Two qubits with YY coupling, and two modes with bond and rotating-wave coupling

With Pauli matrices X, Y, Z and untruncated oscillators a and b, in units of a's quantum,
H = 0.5(Z₁ + Z₂) + Y₁Y₂ + a†a + 1.5b†b + 0.6Y₁Y₂(a + a†) + [(0.5X₂ − 0.5iY₂)b† + h.c.].
Bound the ground energy E from below, by sums of squares and by constraints on the ground state's moments.

Bounds are rounded outwards (lower ones down, upper ones up). Gaps and percentages come from the printed numbers, unless stated otherwise.

H is real and commutes with Z₁Z₂(−1)^(b†b). A Ritz state with up to 8 quanta gives E ≤ −1.75327445, which is S ≈ 0.339 below the uncoupled level at −1.414. Dropping the squares A†A with A = 0.6Y₁Y₂ + a and 1.5A†A with A = (1/3)X₂ − (1/3)iY₂ + b leaves −52/75 + 0.5Z₁ + (1/6)Z₂ + Y₁Y₂, so E ≥ −1.8952, a gap of 0.42 S.

Any other squares A†A may be dropped too, if what remains acts on the qubits alone. Letting A combine a, a†, b, b† and qubit operators of the same symmetry gives −1.7698, closing 88% of that gap. Further terms in A, the best pair first, with the runners-up in brackets:
iY₁Z₂b and iY₁Z₂b†: −1.7598, 95% closed (in their place, the pair with iY₁Z₂a would reach about −1.7598 and that with X₂b −1.7612).
Y₁Y₂a and Y₁Y₂a†: −1.7563, 98% closed (in their place, the pair with Z₁a would reach about −1.7574 and that with X₁b −1.7576).
X₁b and X₁b†: −1.7544, 99% closed (in their place, the pair with iZ₁Y₂b would reach about −1.7545 and that with X₁X₂b −1.7547).
Z₁a and Z₁a†: −1.75370, 99.7% closed (in their place, the pair with iX₁Y₂a would reach about −1.75370 and that with iY₁X₂a −1.75412).

Pruned and rounded, such a certificate is H = R + Σ Qᵢⱼvᵢ†vⱼ, with Q positive semidefinite and given by its lower triangle:
v = (1, Z₁, iY₁X₂, Y₁Y₂, a, a†, Y₁Y₂a, Y₁Y₂a†, iY₁Z₂b, iY₁Z₂b†),
Q = [0.754; 0.25, 0.108; 0.12, 0, 0.218; 0.445, 0.141, 0.25, 0.547; −0.373, −0.064, 0.034, 0.127, 0.826; 0.185, 0.064, 0.034, 0.14, −0.037, 0.054; 0.142, 0.071, −0.021, 0.051, −0.055, 0.03, 0.06; 0.191, 0.071, 0.021, 0.137, −0.03, 0.055, 0.037, 0.06; −0.111, 0.049, −0.511, −0.416, −0.031, −0.004, 0.034, 0.031, 1.474; −0.111, −0.049, −0.011, −0.084, −0.004, −0.031, −0.031, −0.034, 0, 0.025].
v = (b),
Q = [0.001].
Expanding reproduces H's terms with oscillators, for example:
X₂b: 0.416 + 0.084 = 0.5
iY₂b: 0.511 − 0.011 = 0.5
Y₁Y₂a: 0.142 + 0.191 + 0.127 + 0.14 = 0.6
a†a: 0.826 + 0.054 + 0.06 + 0.06 = 1
b†b: 1.474 + 0.025 + 0.001 = 1.5
a: −0.373 + 0.185 + 0.051 + 0.137 = 0
Z₁a: −0.064 + 0.064 = 0
Z₂a: −0.021 + 0.021 = 0
iX₁Y₂a: −0.071 + 0.071 = 0
iY₁X₂a: −0.034 + 0.034 = 0
What remains is R = −1.766, so E ≥ −1.766. This short version closes 91% of the first gap.

Allowing every A that is linear in the oscillators is the same as minimizing ⟨H⟩ over moments of degree 2 with all ⟨A†A⟩ ≥ 0, and gives −1.753298. An eigenstate also has ⟨[H, O]⟩ = 0, which that optimum violates. Of the most violated cases, these four gain most, with shares from unrounded bounds:
[H, Z₁a] = 0.6iX₁Y₂ − Z₁a + 2iX₁Y₂a + 1.2i(X₁Y₂a² + X₁Y₂a†a) has the mean 0.0013. Imposed alone, it closes 1.7% of what is left.
[H, Z₂a] = 0.6iY₁X₂ − Z₂a + 2iY₁X₂a − X₂ab + X₂b†a − i(Y₂ab + Y₂b†a) + 1.2i(Y₁X₂a² + Y₁X₂a†a) has the mean 0.0011. Imposed alone, it closes 1.3% of what is left.
[H, iX₁Y₂a] = 0.6Z₁ + 2Z₁a + X₁X₂a − Y₁Y₂a − iX₁Y₂a + 1.2(Z₁a² + Z₁a†a) − X₁Z₂ab − X₁Z₂b†a has the mean −0.0012. Imposed alone, it closes under 1% of what is left.
[H, iY₁X₂a] = 0.6Z₂ + 2Z₂a + X₁X₂a − Y₁Y₂a − iY₁X₂a + 1.2(Z₂a² + Z₂a†a) + i(Y₁Z₂ab − Y₁Z₂b†a) has the mean −0.0011. Imposed alone, it closes under 1% of what is left.
A ground state has ⟨O†[H, O]⟩ ≥ 0 as well, since O cannot lower its energy. The cases that limit the fourth moments are
O = a²: ⟨1.2Y₁Y₂a†²a + 2a†²a²⟩ ≤ 0.
O = ab: ⟨0.5X₂a†b†a − 0.5iY₂a†b†a + 0.6Y₁Y₂a†b†b + 2.5a†b†ab⟩ ≤ 0.
O = b²: ⟨X₂b†²b − iY₂b†²b + 3b†²b²⟩ ≤ 0.

In the table O runs over the products whose commutator fits the degree, and ⟨Oᵢ†[H, Oⱼ]⟩ is a positive matrix.
constraints | moments | lower bound | gap/S | time
degree 2: squares | 65 | −1.753298 | 6.9e-5 | 20 ms
and [H, O] | 65 | −1.753292 | 5.2e-5 | 20 ms
and O†[H, O] | 65 | −1.753292 | 5.2e-5 | 50 ms
degree 4: squares alone | 291 | −1.753298 | 6.9e-5 | 0.2 s
and O†[H, O] for O = a², ab, b² | 291 | −1.7532760 | 4.6e-6 | 0.2 s
and [H, O] | 291 | −1.75327517 | 2.1e-6 | 0.3 s
and O†[H, O] | 291 | −1.75327447 | 5.9e-8 | 1 s
Squares of degree 4 alone gain nothing, as their quartic terms cannot cancel. The solver's residuals are bounded with the ground state's ‖aᵏψ‖ ≤ 0.6ᵏ and ‖bᵏψ‖ ≤ (2/3)ᵏ, which follow from taking those powers for O. Maximizing ⟨H⟩ under the last row's constraints gives E ≤ −1.7532744 with no trial state.

With ⟨H⟩ held below the Ritz bound, the sixth row encloses these moments of the equal mixture of ground states:
moment | first row's optimum (uncertified) | proved
⟨Z₁⟩ | −0.430 | [−0.4299, −0.4298]
⟨Z₂⟩ | −0.480 | [−0.4802, −0.4801]
⟨Y₁Y₂⟩ | −0.866 | [−0.8657, −0.8656]
⟨X₂b⟩ | −0.012 | [−0.0119, −0.0118]
⟨iY₂b⟩ | −0.190 | [−0.1898, −0.1897]
⟨Y₁Y₂a⟩ | −0.486 | [−0.4862, −0.4861]
⟨a²⟩ | 0.292 | [0.2916, 0.2917]
⟨a†a⟩ | 0.276 | [0.2760, 0.2761]
⟨b†b⟩ | 0.051 | [0.0508, 0.0509]